Ising model on the oblique lattice, with J₁, J₂, J₃, J₄ and J₅

The infinite oblique lattice consists of the integer points (x, y), with metric R² = 3x² + 2xy + 4y². Each site has a spin σ = ±1, and H = Σ J σᵢσⱼ, counting each pair once, with couplings labelled by symmetry class.

class | R² | example | pairs per site
1 | 3 | (0,0) to (1,0) | 1
2 | 4 | (0,0) to (0,1) | 1
3 | 5 | (1,0) to (0,1) | 1
4 | 9 | (0,0) to (1,1) | 1
5 | 12 | (2,0) to (0,1), no site at its midpoint | 1

Bound the ground-state energy per site, E₀, for (J₁, J₂, J₃, J₄, J₅) = (−4, 3, −3, 3, −2), (4, 1, 4, −2, 2), (5, 2, −5, 5, 5), (4, 1, 2, −2, −2) and (10, 9, 4, 1, −4).

With spatial averages C = ⟨σᵢσⱼ⟩, the energy per site is E = J₁C₁ + J₂C₂ + J₃C₃ + J₄C₄ + J₅C₅. An inequality that holds in every state of a small cluster can be averaged over all the cluster's symmetry images. That makes it a linear constraint on these moments in any configuration, periodic or not. Below, a, b, c, … are the values on a cluster's sites, in order, and brackets give the classes of their pairs. Each step adds a constraint that the last optimum violates, and minimizes E again. The steps were picked from a wider search, with the final certificate known.

For (−4, 3, −3, 3, −2), E = −4C₁ + 3C₂ − 3C₃ + 3C₄ − 2C₅. Term by term, E ≥ −15 at the moments (C₁, C₂, C₃, C₄, C₅) = (1, −1, 1, −1, 1).
On the triangle a (0,0), b (1,0), c (0,1) [ab in class 1; ac in 2; bc in 3], ⟨(a−b+c)²⟩ = 3 − 2C₁ + 2C₂ − 2C₃ ≥ 1, as the sum is odd, so L₁ = 1 − C₁ + C₂ − C₃ ≥ 0. It was −2 at the last optimum; now linear programming gives E ≥ −9 at (1, −1, −1, −1, 1).
On the triangle a (1,0), b (2,0), c (0,1) [ab in 1; ac in 3; bc in 5], (a−b+c)² ≥ 1 gives L₂ = 1 − C₁ + C₃ − C₅ ≥ 0. It was −2, but (1, 1, 1, −1, 1) still reaches −9.
On (0,0), (1,0), (1,1) [ab in 1; bc in 2; ac in 4], (a−b+c)² ≥ 1 gives L₃ = 1 − C₁ − C₂ + C₄ ≥ 0. It was −2; now E ≥ −25/3 at (1/3, −1/3, 1/3, −1, 1).
The certificate is E + 25/3 = (10/3)L₁ + (1/3)L₂ + (1/3)L₃ + (8/3)(1 + C₄) + (5/3)(1 − C₅), in which no term is negative. From above, a search of periodic cells suggests σ = −1 only where x + 2y ≡ 0, 1, 2 mod 6 (6-site cell). Per cell 2 of 6, 4 of 6, 2 of 6, 6 of 6 and 0 of 6 pairs are antiparallel, which matches the optimum, so E₀ = −25/3.
Relative to the ordering energy (a uniformly random configuration’s energy minus this one’s), 25/3, the gap went 80%, 8.0%, 8.0%, 0, and dropping one constraint reopens it to 80% (L₁), 8.0% (L₂) or 8.0% (L₃). For general couplings the multipliers are (J₂ − J₁ − J₃)/3 on L₁, (J₂ + 2J₃ − J₁)/3 on L₂, (−J₁ − 2J₂ − J₃)/3 on L₃, (J₁ + 2J₂ + J₃ + 3J₄)/3 on (1 + C₄) and (J₁ − J₂ − 2J₃ − 3J₅)/3 on (1 − C₅). Varying J₂ alone, the proof holds for 2 ≤ J₂ ≤ 7/2.

For (4, 1, 4, −2, 2), E = 4C₁ + C₂ + 4C₃ − 2C₄ + 2C₅. With L₁ to L₃, E ≥ −13 at (−1, −1, −1, 1, −1).
On the sites of L₂, (a+b+c)² ≥ 1 gives L₄ = 1 + C₁ + C₃ + C₅ ≥ 0. It was −2; now E ≥ −9 at (−1, −1, −1, 1, 1).
On the sites of L₁, (a+b+c)² ≥ 1 gives L₅ = 1 + C₁ + C₂ + C₃ ≥ 0. It was −2; now E ≥ −7 at (−1, 1, −1, 1, 1).
On the sites of L₃, (a+b−c)² ≥ 1 gives L₆ = 1 + C₁ − C₂ − C₄ ≥ 0. It was −2; now E ≥ −6 at (0, 0, −1, 1, 0).
The certificate is E + 6 = 2L₄ + (3/2)L₅ + (1/2)L₆ + (1/2)(1 + C₃) + (3/2)(1 − C₄). Take σ = −1 only where x − y ≡ 0, 1 mod 4 (4-site cell). Per cell 2 of 4, 2 of 4, 4 of 4, 0 of 4 and 2 of 4 pairs are antiparallel, which matches the optimum, so E₀ = −6.
Relative to the ordering energy, 6, the gap went 117%, 50%, 17%, 0, and dropping one constraint reopens it to 33% (L₄), 50% (L₅) or 17% (L₆). As C₁ = (1/2)L₅ + (1/2)L₆ − (1/2)(1 + C₃) − (1/2)(1 − C₄), any configuration within ε of E₀ has −ε ≤ C₁ ≤ ε.

For (5, 2, −5, 5, 5), E = 5C₁ + 2C₂ − 5C₃ + 5C₄ + 5C₅. With L₁ to L₆, E ≥ −22 at (−1, −1, 1, −1, −1).
On the sites of L₃, (a+b+c)² ≥ 1 gives L₇ = 1 + C₁ + C₂ + C₄ ≥ 0. It was −2; now E ≥ −18 at (−1, 1, 1, −1, −1).
On the sites of L₁, (a+b−c)² ≥ 1 gives L₈ = 1 + C₁ − C₂ − C₃ ≥ 0. It was −2; now E ≥ −15 at (0, 0, 1, −1, −1).
On the sites of L₂, (b+c−a)² ≥ 1 gives L₉ = 1 − C₁ − C₃ + C₅ ≥ 0. It was −1; now E ≥ −38/3 at (−1/3, 1/3, 1/3, −1, −1).
The certificate is E + 38/3 = (14/3)L₇ + (8/3)L₈ + (7/3)L₉ + (1/3)(1 + C₄) + (8/3)(1 + C₅). Take σ = −1 only where 2x + y ≡ 0, 1, 2 mod 6 (6-site cell). Per cell 4 of 6, 2 of 6, 2 of 6, 6 of 6 and 6 of 6 pairs are antiparallel, which matches the optimum, so E₀ = −38/3.
Relative to the ordering energy, 38/3, the gap went 74%, 42%, 18%, 0, and dropping one constraint reopens it to 74% (L₇), 42% (L₈) or 18% (L₉). The simpler choice of σ = −1 only where x + y ≡ 0 mod 2 (2-site cell) has moments (−1, −1, 1, 1, −1), so the certificate's nonzero term is 1 + C₄ = 2, and it lies (1/3)·2 = 2/3 above the lower bound.

For (4, 1, 2, −2, −2), E = 4C₁ + C₂ + 2C₃ − 2C₄ − 2C₅. With L₁ to L₉, E ≥ −7 at (−1, −1, 1, 1, 1).
On the sites of L₂, (a+b−c)² ≥ 1 gives L₁₀ = 1 + C₁ − C₃ − C₅ ≥ 0. It was −2; now E ≥ −19/3 at (−1/3, −1/3, −1/3, 1, 1).
The certificate is E + 19/3 = (7/3)L₅ + (4/3)L₆ + (1/3)L₁₀ + (2/3)(1 − C₄) + (5/3)(1 − C₅). Take σ = −1 only where x − y ≡ 0 mod 3 (3-site cell). Per cell 2 of 3, 2 of 3, 2 of 3, 0 of 3 and 0 of 3 pairs are antiparallel, which matches the optimum, so E₀ = −19/3.
Relative to the ordering energy, 19/3, the gap went 11%, 0, and dropping one constraint reopens it to 74% (L₅), 42% (L₆) or 11% (L₁₀). For general couplings the multipliers are (J₁ + J₂ + J₃)/3 on L₅, (J₁ − 2J₂ + J₃)/3 on L₆, (J₁ + J₂ − 2J₃)/3 on L₁₀, (2J₂ − J₁ − J₃ − 3J₄)/3 on (1 − C₄) and (2J₃ − J₁ − J₂ − 3J₅)/3 on (1 − C₅). Varying J₃ alone, the proof holds for −1/2 ≤ J₃ ≤ 5/2. Below −1/2 the structure is beaten by σ = −1 only where x + y ≡ 0 mod 2 (2-site cell), with moments (−1, −1, 1, 1, −1).

For (10, 9, 4, 1, −4), E = 10C₁ + 9C₂ + 4C₃ + C₄ − 4C₅. With L₁ to L₁₀, E ≥ −13 at (0, −1, 0, 0, 1).
The certificate is E + 13 = (13/2)L₅ + L₇ + (5/2)L₁₀ + (3/2)(1 + C₂) + (3/2)(1 − C₅). Take σ = −1 only where x + 2y ≡ 0, 1 mod 4 (4-site cell). Per cell 2 of 4, 4 of 4, 2 of 4, 2 of 4 and 0 of 4 pairs are antiparallel, which matches the optimum, so E₀ = −13.
Relative to the ordering energy, 13, dropping one constraint reopens the gap to 100% (L₅), 7.7% (L₇) or 38% (L₁₀). The simpler choice of σ = −1 only where x − y ≡ 0 mod 3 (3-site cell) has moments (−1/3, −1/3, −1/3, 1, 1), so the certificate's nonzero terms are L₇ = 4/3 and 1 + C₂ = 2/3, and it lies 4/3 + (3/2)·(2/3) = 7/3 above the lower bound.

The searches whose results were kept took under 0.01 s, with candidate clusters and inequalities already listed.